A lower bound worked in full for CHOS with C–H at 1.6 Å, (3e, 3o)

The model geometry is planar Cs, with these bond lengths in Å: C–S 1.76; C–O 1.20; C–H 1.12. Angles: O–C–S 126°, H–C–S 110°. From there C–H is set to 1.6 Å, the pieces moving rigidly. H is the Coulomb Hamiltonian of 3 electrons in the 3 natural orbitals of a ²A′ CASSCF/def2-SVP solution, with 14 inner orbitals (11 a′, 3 a″) kept full.

Orbitals (Cs labels; main atomic weights):
1 (a′): σ(C–H); H 1s 48%, C 2p 32%
2 (a′): S 3p
3 (a′): σ*(C–H); H 1s 49%, C 2p 26%

With E_pq = Σ_σ a†_pσ a_qσ, and leaving out the constant energy of the nuclei and inner orbitals, H = Σ h_pq E_pq + ½ Σ (pq|rs)(E_pq E_rs − δ_qr E_ps). The integrals below, rounded to whole millihartrees (mEh), define this finite model, whose lower bounds say nothing about the continuum. Those not related to them by permutation symmetry are zero.
h₁₁ = −1265, h₂₂ = −941, h₃₃ = −885, h₁₂ = 7, h₁₃ = −23, h₂₃ = −19
(11|11) = 518, (22|22) = 471, (33|33) = 565, (11|22) = 239, (11|33) = 524, (22|33) = 237
(12|12) = 14, (13|13) = 161, (23|23) = 9
(11|12) = −42, (11|13) = −11, (11|23) = 20, (12|13) = 17, (12|22) = 34, (12|23) = −6, (12|33) = −44, (13|22) = 31, (13|23) = −26, (13|33) = −12, (22|23) = −22, (23|33) = 22

Enclose its lowest doublet energy E by a trial state and a certificate short enough to check.

Energy bounds are rounded outwards (lower ones down, upper ones up), and floors on eigenvalues and the certificate's constant are rounded down. Gaps come from the printed energies.

The determinant Φ with occupations |210⟩ has E₀ = 2h₁₁ + h₂₂ + (11|11) + 2(11|22) − (12|12) = −2489. These orthogonal functions have its spin:
E₃₁²Φ/2, with coupling to Φ (13|13) = 161, lies −2h₁₁ + 2h₃₃ − (11|11) + (33|33) − 2(11|22) + 2(22|33) + (12|12) − (23|23) = 808 above it
E₃₁E₃₂Φ, with coupling to Φ (13|23) = −26, lies −h₁₁ − h₂₂ + 2h₃₃ − (11|11) + (33|33) − 2(11|22) + 2(11|33) + (12|12) − (13|13) = 906 above it
E₂₁E₃₁Φ, with coupling to Φ (12|13) = 17
On Φ and these, H − E₀ has the lower triangle [0; 161, 808; −26, 55, 906; 17, −19, 6, 658]. The coefficients 1, −0.19, 0.04, −0.03 give E ≤ −2489 − 34.1364/1.0386 ≤ −2521.86. Full CI, which is numerically exact, gives E ≤ −2522.087, so the correlation energy E₀ − E is 33.087 mEh.

On 3 electrons, H is a sum over pairs of K = (h + h′)/2 + v, where h and h′ act on the pair's two electrons and v is their repulsion. A doublet has on average 1.5 singlet and 1.5 triplet pairs. Each costs at least K's lowest eigenvalue for its spin (the D condition). The normalized pair 11 has 2×(−1265)/2 + 518 = −747.0, and 12 has (−1265 − 941)/2 + 239 ± 14. Here are K's blocks, as rounded lower triangles, each with a floor on its eigenvalues that was proved by exact elimination.
Singlet 11, 12, 13, 22, 23, 33: [−747.0; −54.4, −850.0; −31.8, 27.5, −390.0; 14.0, 53.0, −8.5, −470.0; 24.0, 13.5, −66.5, −44.5, −667.0; 161.0, −36.8, −33.2, 9.0, 17.7, −320.0] ≥ −887.0
Triplet 12, 13, 23: [−878.0; −6.5, −712.0; −25.5, −14.5, −685.0] ≥ −881.8
So E ≥ −1.5×887.0 − 1.5×881.8 = −2653.2, a gap of 396% of the correlation energy.

Holes give the Q condition. The full shell has the Fock elements F₁₁ = −1265 + 518 + 2×239 − 14 + 2×524 − 161 = 604, F₂₂ = −941 + 471 + 2×239 − 14 + 2×237 − 9 = 459, F₃₃ = −885 + 565 + 2×524 − 161 + 2×237 − 9 = 1032, F₁₂ = −63, F₁₃ = 22 and F₂₃ = 4, and the energy tr(h + F) = −996. Its 3 holes have −F for h and the same repulsion, and form 1.5 singlet and 1.5 triplet pairs.
Singlet 11, 12, 13, 22, 23, 33: [−86.0; −14.8, −278.5; −31.1, 35.0, −133.0; 14.0, 92.6, −8.5, 12.0; 24.0, 14.0, −38.5, −33.9, −499.5; 161.0, −36.8, −32.5, 9.0, 28.3, −467.0] ≥ −542.1
Triplet 12, 13, 23: [−306.5; 1.0, −455.0; −26.0, 13.5, −517.5] ≥ −523.4
So E ≥ −996 − 1.5×542.1 − 1.5×523.4 ≥ −2594.3, a gap of 218%.

Subtracting squares first does better. Let γ_pq = ⟨E_pq⟩ and Γ_pq,rs = Σ_στ ⟨a†_pσ a†_qτ a_sτ a_rσ⟩ = Γ_qp,sr = Γ_rs,pq in a real state, so that ⟨H⟩ = Σ h_pq γ_pq + ½ Σ (pr|qs) Γ_pq,rs. ‖B‖² is ⟨B†B⟩ summed over any spin components, and P†_pq = a†_p↑a†_q↓ + a†_q↑a†_p↓ (one term if p = q).
s₁ = ‖P†₁₁ + 0.21P†₃₃ − 0.18P†₁₂ + 0.04P†₂₃‖² = 1.1121 − 1.0324γ₁₁ − 0.034γ₂₂ − 0.0457γ₃₃ + 0.36γ₁₂ + 0.0144γ₁₃ − 0.0168γ₂₃ + 0.5Γ₁₁,₁₁ + 0.0324Γ₁₂,₁₂ + 0.0324Γ₁₂,₂₁ + 0.0016Γ₂₃,₂₃ + 0.0016Γ₂₃,₃₂ + 0.02205Γ₃₃,₃₃ − 0.36Γ₁₁,₁₂ + 0.08Γ₁₁,₂₃ + 0.21Γ₁₁,₃₃ − 0.0144Γ₁₂,₂₃ − 0.0144Γ₁₂,₃₂ − 0.0756Γ₁₂,₃₃ + 0.0168Γ₂₃,₃₃
s₂ = ‖P†₁₃ − 0.36P†₁₁ − 0.35P†₂₂ − 0.07P†₃₃‖² = 2.257 − 1.1296γ₁₁ − 0.1225γ₂₂ − 1.0049γ₃₃ + 0.86γ₁₃ + 0.0648Γ₁₁,₁₁ + Γ₁₃,₁₃ + Γ₁₃,₃₁ + 0.06125Γ₂₂,₂₂ + 0.00245Γ₃₃,₃₃ − 0.72Γ₁₁,₁₃ + 0.126Γ₁₁,₂₂ + 0.0252Γ₁₁,₃₃ − 0.7Γ₁₃,₂₂ − 0.14Γ₁₃,₃₃ + 0.0245Γ₂₂,₃₃
s₃ = ‖P†₁₃ + 0.77P†₂₂ + 0.36P†₁₂‖² = 2.8521 − 1.1296γ₁₁ − 0.7225γ₂₂ − γ₃₃ − 0.5544γ₁₂ − 0.72γ₂₃ + 0.1296Γ₁₂,₁₂ + 0.1296Γ₁₂,₂₁ + Γ₁₃,₁₃ + Γ₁₃,₃₁ + 0.29645Γ₂₂,₂₂ + 0.72Γ₁₂,₁₃ + 0.5544Γ₁₂,₂₂ + 0.72Γ₁₂,₃₁ + 1.54Γ₁₃,₂₂
s₄ = ‖P†₂₂ − 0.84P†₁₃ + 0.2P†₁₂‖² = 2.4912 − 0.7456γ₁₁ − 1.04γ₂₂ − 0.7056γ₃₃ − 0.4γ₁₂ + 0.336γ₂₃ + 0.04Γ₁₂,₁₂ + 0.04Γ₁₂,₂₁ + 0.7056Γ₁₃,₁₃ + 0.7056Γ₁₃,₃₁ + 0.5Γ₂₂,₂₂ − 0.336Γ₁₂,₁₃ + 0.4Γ₁₂,₂₂ − 0.336Γ₁₂,₃₁ − 1.68Γ₁₃,₂₂
s₅ = ‖P†₁₂ + 0.18P†₁₁ − 0.16P†₂₃ + 0.01P†₃₃‖² = 2.0837 − 1.0324γ₁₁ − 1.0256γ₂₂ − 0.0257γ₃₃ − 0.36γ₁₂ + 0.32γ₁₃ + 0.0032γ₂₃ + 0.0162Γ₁₁,₁₁ + Γ₁₂,₁₂ + Γ₁₂,₂₁ + 0.0256Γ₂₃,₂₃ + 0.0256Γ₂₃,₃₂ + 0.00005Γ₃₃,₃₃ + 0.36Γ₁₁,₁₂ − 0.0576Γ₁₁,₂₃ + 0.0018Γ₁₁,₃₃ − 0.32Γ₁₂,₂₃ − 0.32Γ₁₂,₃₂ + 0.02Γ₁₂,₃₃ − 0.0032Γ₂₃,₃₃
s₆ = ‖P†₁₁ − 0.3P†₂₂ + 0.27P†₁₃ + 0.2P†₃₃‖² = 1.2758 − 1.0729γ₁₁ − 0.09γ₂₂ − 0.1129γ₃₃ − 0.648γ₁₃ + 0.5Γ₁₁,₁₁ + 0.0729Γ₁₃,₁₃ + 0.0729Γ₁₃,₃₁ + 0.045Γ₂₂,₂₂ + 0.02Γ₃₃,₃₃ + 0.54Γ₁₁,₁₃ − 0.3Γ₁₁,₂₂ + 0.2Γ₁₁,₃₃ − 0.162Γ₁₃,₂₂ + 0.108Γ₁₃,₃₃ − 0.06Γ₂₂,₃₃

In ⟨H⟩ − 347.8s₁ − 114s₂ − 31s₃ − 8s₄ − 4.9s₅ − 4s₆, these coefficients change:
constant: −1.1121×347.8 − 2.257×114 − 2.8521×31 − 2.4912×8 − 2.0837×4.9 − 1.2758×4 ≥ −767.75
γ₁₁: −1265 + 1.0324×347.8 + 1.1296×114 + 1.1296×31 + 0.7456×8 + 1.0324×4.9 + 1.0729×4 ≈ −726.82
γ₂₂: −941 + 0.034×347.8 + 0.1225×114 + 0.7225×31 + 1.04×8 + 1.0256×4.9 + 0.09×4 ≈ −879.11
γ₃₃: −885 + 0.0457×347.8 + 1.0049×114 + 31 + 0.7056×8 + 0.0257×4.9 + 0.1129×4 ≈ −717.32
γ₁₂: 14 − 0.36×347.8 + 0.5544×31 + 0.4×8 + 0.36×4.9 ≈ −89.06
γ₁₃: −46 − 0.0144×347.8 − 0.86×114 − 0.32×4.9 + 0.648×4 ≈ −148.02
γ₂₃: −38 + 0.0168×347.8 + 0.72×31 − 0.336×8 − 0.0032×4.9 ≈ −12.54
Γ₁₁,₁₁: 259 − 0.5×347.8 − 0.0648×114 − 0.0162×4.9 − 0.5×4 ≈ 75.63
Γ₁₂,₁₂: 239 − 0.0324×347.8 − 0.1296×31 − 0.04×8 − 4.9 ≈ 218.49
Γ₁₂,₂₁: 14 − 0.0324×347.8 − 0.1296×31 − 0.04×8 − 4.9 ≈ −6.51
Γ₁₃,₁₃: 524 − 114 − 31 − 0.7056×8 − 0.0729×4 ≈ 373.06
Γ₁₃,₃₁: 161 − 114 − 31 − 0.7056×8 − 0.0729×4 ≈ 10.06
Γ₂₂,₂₂: 235.5 − 0.06125×114 − 0.29645×31 − 0.5×8 − 0.045×4 ≈ 215.15
Γ₂₃,₂₃: 237 − 0.0016×347.8 − 0.0256×4.9 ≈ 236.32
Γ₂₃,₃₂: 9 − 0.0016×347.8 − 0.0256×4.9 ≈ 8.32
Γ₃₃,₃₃: 282.5 − 0.02205×347.8 − 0.00245×114 − 0.00005×4.9 − 0.02×4 ≈ 274.47
Γ₁₁,₁₂: −84 + 0.36×347.8 − 0.36×4.9 ≈ 39.44
Γ₁₁,₁₃: −22 + 0.72×114 − 0.54×4 = 57.92
Γ₁₁,₂₂: 14 − 0.126×114 + 0.3×4 ≈ 0.84
Γ₁₁,₂₃: 34 − 0.08×347.8 + 0.0576×4.9 ≈ 6.46
Γ₁₁,₃₃: 161 − 0.21×347.8 − 0.0252×114 − 0.0018×4.9 − 0.2×4 ≈ 84.28
Γ₁₂,₁₃: 40 − 0.72×31 + 0.336×8 ≈ 20.37
Γ₁₂,₂₂: 68 − 0.5544×31 − 0.4×8 ≈ 47.61
Γ₁₂,₂₃: −12 + 0.0144×347.8 + 0.32×4.9 ≈ −5.42
Γ₁₂,₃₁: 34 − 0.72×31 + 0.336×8 ≈ 14.37
Γ₁₂,₃₂: 62 + 0.0144×347.8 + 0.32×4.9 ≈ 68.58
Γ₁₂,₃₃: −52 + 0.0756×347.8 − 0.02×4.9 ≈ −25.8
Γ₁₃,₂₂: −12 + 0.7×114 − 1.54×31 + 1.68×8 + 0.162×4 ≈ 34.15
Γ₁₃,₃₃: −24 + 0.14×114 − 0.108×4 ≈ −8.47
Γ₂₂,₃₃: 9 − 0.0245×114 + 0.06×4 ≈ 6.45
Γ₂₃,₃₃: 44 − 0.0168×347.8 + 0.0032×4.9 ≈ 38.17
Sharing each, unrounded, among its equal moments gives new integrals, and a new K.
Singlet 11, 12, 13, 22, 23, 33: [−575.56; −3.60, −590.98; −11.38, 14.23, −338.95; 0.84, 2.18, 24.15, −448.81; 4.57, −5.43, −92.26, −35.55, −553.58; 84.28, −18.25, −58.33, 6.45, 22.56, −168.38] ≥ −592.38
Triplet 12, 13, 23: [−577.97; −0.14, −359.07; 0.01, −40.26, −570.22] ≥ −577.98
So E ≥ −767.75 − 1.5×592.38 − 1.5×577.98 = −2523.29, a gap of 3.6%, and with the short trial state −2523.29 ≤ E ≤ −2521.86.

What each square buys, with the weights optimized afresh each time:
square | E ≥ with those up to it | E ≥ with all but it
s₁ | −2572.8 | −2613.8
s₂ | −2536.5 | −2545.0
s₃ | −2524.6 | −2532.1
s₄ | −2524.1 | −2524.1
s₅ | −2523.3 | −2524.1
s₆ | −2523.2 | −2523.3

A semidefinite program over all squares of aa, a†a† and a†a (DQG) certifies −2522.131 (a gap of 0.13%, in 0.01 s). Adding T1 and T2′, the sums of two squares of cubic operators whose three-electron terms cancel, gives −2522.088 (exact but for rounding).